Cluster expansion of a lattice gas on the honeycomb bilayer: how to share the energy among clusters

The infinite honeycomb bilayer consists of the integer points (x, y, z) with z = 0 or 1 and x − y not divisible by 3, with metric R² = x² + xy + y² + z². Each site has an occupation n = 0 or 1, and H = Σ V nᵢnⱼ + Σ W nᵢnⱼnₖ − Σ μ nᵢ, counting each pair once, with couplings labelled by symmetry class. W acts on every image of the right triangle (1,0,0), (0,1,0), (1,0,1) (3 per site).

class | R² | example | pairs per site
1 | 1 | (1,0,0) to (0,1,0), Δz = 0 | 3/2
1′ | 1 | (1,0,0) to (1,0,1), Δz = ±1 | 1/2

Bound the ground-state energy per site, E₀, for (V₁, V₁′, W, μ) = (5, −4, 1, 6), (5, 2, 2, 24) and (6, 4, −1, 16).

With spatial averages θ = ⟨n⟩, P = ⟨nᵢnⱼ⟩ and T = ⟨nᵢnⱼnₖ⟩, the energy per site is E = (3/2)V₁P₁ + (1/2)V₁′P₁′ + 3WT − μθ. If a cluster's energy ε averages to E over its symmetry images, then E₀ ≥ min ε. Equal shares divide each coefficient by the number of such terms in the cluster. Optimized shares, from a linear program, move weight between terms that are congruent under the lattice's symmetries. Consistent marginals also allow differences of congruent products that are not in H, which average to zero too. Every bound is checked exactly on all states. The clusters need not be nested, and a site's letter also stands for its value.

sites | cluster | terms in θ, P₁, P₁′, T | states up to symmetry
4 | a (1,0,0), b (0,1,0), c (1,0,1), d (0,1,1) | 4, 2, 2, 4 | 7
8 | a (1,−1,0), b (1,0,0), c (2,0,0), d (0,1,0), e (1,−1,1), f (1,0,1), g (2,0,1), k (0,1,1) | 8, 6, 4, 12 | 46
12 | a (1,0,0), b (2,0,0), c (0,1,0), d (2,1,0), e (0,2,0), f (1,2,0), g (1,0,1), k (2,0,1), l (0,1,1), m (2,1,1), o (0,2,1), p (1,2,1) | 12, 12, 6, 24 | 237

The 4-site cluster can be checked by hand. The table below lists its states up to symmetry, with their sums of the terms in θ, P₁, P₁′, T, and their energies.
For (5, −4, 1, 6), equal shares for (θ, P₁, P₁′, T) are (−3/2, 15/4, −1, 3/4), which gives ε₁ ≥ −4.
For (5, 2, 2, 24), equal shares are (−6, 15/4, 1/2, 3/2), which gives ε₂ ≥ −49/4.
For (6, 4, −1, 16), equal shares are (−4, 9/2, 1, −3/4), which gives ε₃ ≥ −8.

abcd | sums of its terms | 4ε₁ | 4ε₂ | 4ε₃
0000 | 0, 0, 0, 0 | 0 | 0 | 0
0001 | 1, 0, 0, 0 | −6 | −24 | −16
0011 | 2, 1, 0, 0 | 3 | −33 | −14
0101 | 2, 0, 1, 0 | −16 | −46 | −28
0110 | 2, 0, 0, 0 | −12 | −48 | −32
0111 | 3, 1, 1, 1 | −4 | −49 | −29
1111 | 4, 2, 2, 4 | 10 | −38 | −32

For (5, −4, 1, 6), take particles only where x − y ≡ 1 mod 3 (4-site cell). Its moments (θ, P₁, P₁′, T) are (1/2, 0, 1/2, 0), so E₀ ≤ −4. The table gives a lowest state of each cluster under equal shares, and its lower bounds. Gaps, in brackets, are relative to the ordering energy (a uniformly random configuration’s energy minus this one’s), −5/4 + 4 = 11/4. Consistent marginals gain nothing over optimized shares on these clusters. An entry “same” repeats the bound to its left.

sites | lowest state | equal | optimized
4 | 0101 | −4 | same
8 | 10111011 | −6 (73%) | −4
12 | 011001011001 | −4 | same

So E₀ = −4. On 8 sites equal shares pick 10111011, which, averaged over the cluster's symmetries, gives ⟨b⟩ = 0 but ⟨a⟩ = 1, although these are congruent.

For (5, 2, 2, 24), take vacancies only where x − y − z ≡ 2 mod 3 (4-site cell). Its moments are (3/4, 1/2, 1/2, 1/4), so E₀ ≤ −49/4. Gaps, in brackets, are relative to the ordering energy, −73/8 + 49/4 = 25/8. Consistent marginals gain nothing over optimized shares on these clusters.

sites | lowest state | equal | optimized
4 | 0111 | −49/4 | same
8 | 10111011 | −69/4 (160%) | −49/4
12 | 011001111111 | −49/4 | same

So E₀ = −49/4.

For (6, 4, −1, 16), take particles only where x − y + z ≡ 2 mod 3 (4-site cell). Its moments are (1/2, 0, 0, 0), so E₀ ≤ −8. Gaps, in brackets, are relative to the ordering energy, −45/8 + 8 = 19/8. Consistent marginals gain nothing over optimized shares on these clusters.

sites | lowest state | equal | optimized
4 | 0110 | −8 | same
8 | 10111011 | −21/2 (105%) | −8
12 | 011001100110 | −8 | same

So E₀ = −8.

The linear programs for the two largest clusters took 0.05 s on 8 sites and 0.08 s on 12 sites.